The dipole moment μ_y of HSC from density matrices under an energy cap

HSC lies in the yz plane, with z pointing from S to C and H on the +y side. It has S–H = 1.39 Å, S–C = 1.65 Å and ∠HSC = 104°. Ĥ is the Coulomb Hamiltonian of 9 electrons (14 more are frozen) in 8 orbitals: 7a′² 8a′² 2a″² 9a′² 10a′¹ of Hartree–Fock (ROHF) in cc-pVDZ, and the 3 virtual combinations closest to the STO-3G space. Its rounded integrals define a finite-basis problem, not the continuum one. Energies are in mEh, with totals counted from E(ROHF) = −435.847 Eh. The spin-averaged Fock levels are 7a′ −748 (43% on S), 8a′ −554 (65% on S), 2a″ −447 (84% on S), 9a′ −438 (70% on C), 10a′ −132 (93% on C), 3a″ 179 (84% on C), 11a′ 365 (50% on S) and 12a′ 498 (52% on C). Percentages are uncertified weights of orbitals on atoms and, below, of vectors in excitations i → a of the ROHF determinant (only the largest are listed).

ψ is the lowest of 1204 ²A′ states (in Cs), and A is the dipole moment μ_y, Σqy over all charges q, about the centre of nuclear charge (in D). Operators are projected on these states. Enclose ⟨A⟩ in ψ by semidefinite programs over the 616 elements of the spin-averaged one- and two-electron density matrices, given the electron number N, the spin S and an upper bound U on the energy. Only the mean of S² is imposed, which is weaker than working in the state of largest S_z. Bounds are rounded outwards. Widths are taken from the printed bounds; other table entries, intermediate steps and diagnostics use unrounded values.

The one-electron matrix of A has the rounded eigenvalues −6.21, −2.04, −0.21, 0.2, 0.28, 0.31, 1.3, 2.71, and the frozen electrons add 2.85. Filling the unrounded ones from either end with 5 up spins and 4 down spins gives A₋ = −13.4 ≤ A ≤ A₊ = 12.3. Shell by shell, ROHF gives 2.850 (frozen electrons) − 2×1.185 (7a′) − 2×0.420 (8a′) + 2×0.206 (2a″) + 2×0.496 (9a′) + 0.054 (10a′) ≈ 1.10. Every state has ⟨O†O⟩ ≥ 0 for O ~ aa (D), a†a† (Q) and a†a (G), and ⟨O†O + OO†⟩ ≥ 0 for aaa (T1). For O ~ a†a that keep its spin and spatial symmetry, the eigenstate ψ also obeys 16 Brillouin equations ⟨[Ĥ, O]⟩ = 0 (B) and, being the lowest, stability, ⟨[O†, [Ĥ, O]]⟩ ≥ 0 (St). So ⟨A⟩ lies between the extremes of A over all density matrices that pass these tests and have ⟨Ĥ⟩ ≤ U; no gap is needed. With U = −60.78, from full CI, verified dual solutions give these intervals, whose widths are in units of 0.134, the distance from ROHF's 1.096 to the uncertified true 0.962:
conditions | largest block | seconds | energy ≥ | ⟨A⟩ | width
D and occupations ≤ 2 | 24 | 1.0 | −3295 | [−13.4, 12.3] | 190
DQ | 24 | 1.4 | −833 | [−8.8, 7.3] | 120
DQG | 40 | 3.1 | −84 | [−1.0, 2.7] | 28
DQG + B | 40 | 3.0 | −84 | [0.2, 1.5] | 9.7
DQG + T1 | 94 | 12 | −72 | [−0.4, 2.2] | 19
DQG + T1 + B | 94 | 12 | −72 | [0.54, 1.26] | 5.4

B removes 65% of the DQG width. It cannot raise the energy bound, since the relaxed set is closed under orbital rotations. T1 takes the distance from that bound to U from 23.22 to 11.22, for which a square-root law predicts a width of 3.7×√(11.22/23.22) ≈ 2.6; it is 2.6. Keeping occupations between 0 and 2, DQG + B gives [0.1, 1.6] without D, [−0.2, 1.7] without Q and [−7.0, 4.8] without G.

On states of this N and S, with the squares O†O sorted by O's spin, the DQG certificates read, with rounded multipliers, A + 1.0 ⪰ 0.0412(U − Ĥ) + squares, whose mean in ψ includes 52% from singlet G, 21% from triplet G and 18% from singlet Q; and 2.7 − A ⪰ 0.0390(U − Ĥ) + squares, whose mean in ψ includes 50% from singlet G, 25% from triplet G and 14% from singlet Q. DQG's extreme one-electron density matrices (uncertified) differ most in:
element | of A | at the minimum | in ψ | at the maximum
8a′–11a′ | 2.88 | −0.168 | −0.010 | 0.148
9a′–10a′ | 0.86 | −0.133 | 0.011 | 0.155
7a′–10a′ | 2.14 | −0.067 | 0.013 | 0.111
10a′–11a′ | 1 | −0.139 | −0.058 | −0.024
The minimum has |⟨[Ĥ, O]⟩| = 280 for the rotation of 8a′ into 11a′, and a violated doublet T1 condition, led by a(7a′) a(9a′) a(12a′). The maximum has |⟨[Ĥ, O]⟩| = 270 for the rotation of 8a′ into 11a′, and a violated doublet T1 condition, led by a(7a′) a(9a′) a(12a′).

Looser caps give these intervals, beside the extremes over genuine states under the same cap:
cap U | all ²A′ states (uncertified) | DQG | DQG + B | DQG + B + St
none | – | [−13.4, 12.3] | [−10.4, 8.4] | [−7.0, 5.3]
0 (ROHF) | [−2.1, 3.9] | [−2.7, 4.3] | [−0.5, 2.0] | [−0.5, 2.0]
−57.0 (CISD) | [0.2, 1.7] | [−1.1, 2.9] | [0.2, 1.5] | [0.2, 1.5]
−60.78 (full CI) | [0.921, 1.003] | [−1.0, 2.7] | [0.2, 1.5] | [0.2, 1.5]

Under the ROHF cap, DQG + B gives a narrower interval than perfect knowledge of which density matrices belong to states would. With no cap, B and St leave 48% of DQG's interval, and B alone 73%. Every interval contains the ROHF value, 1.096, so the direction of the correlation shift is not decided. ⟨A⟩ is positive, as DQG + B is the first to prove.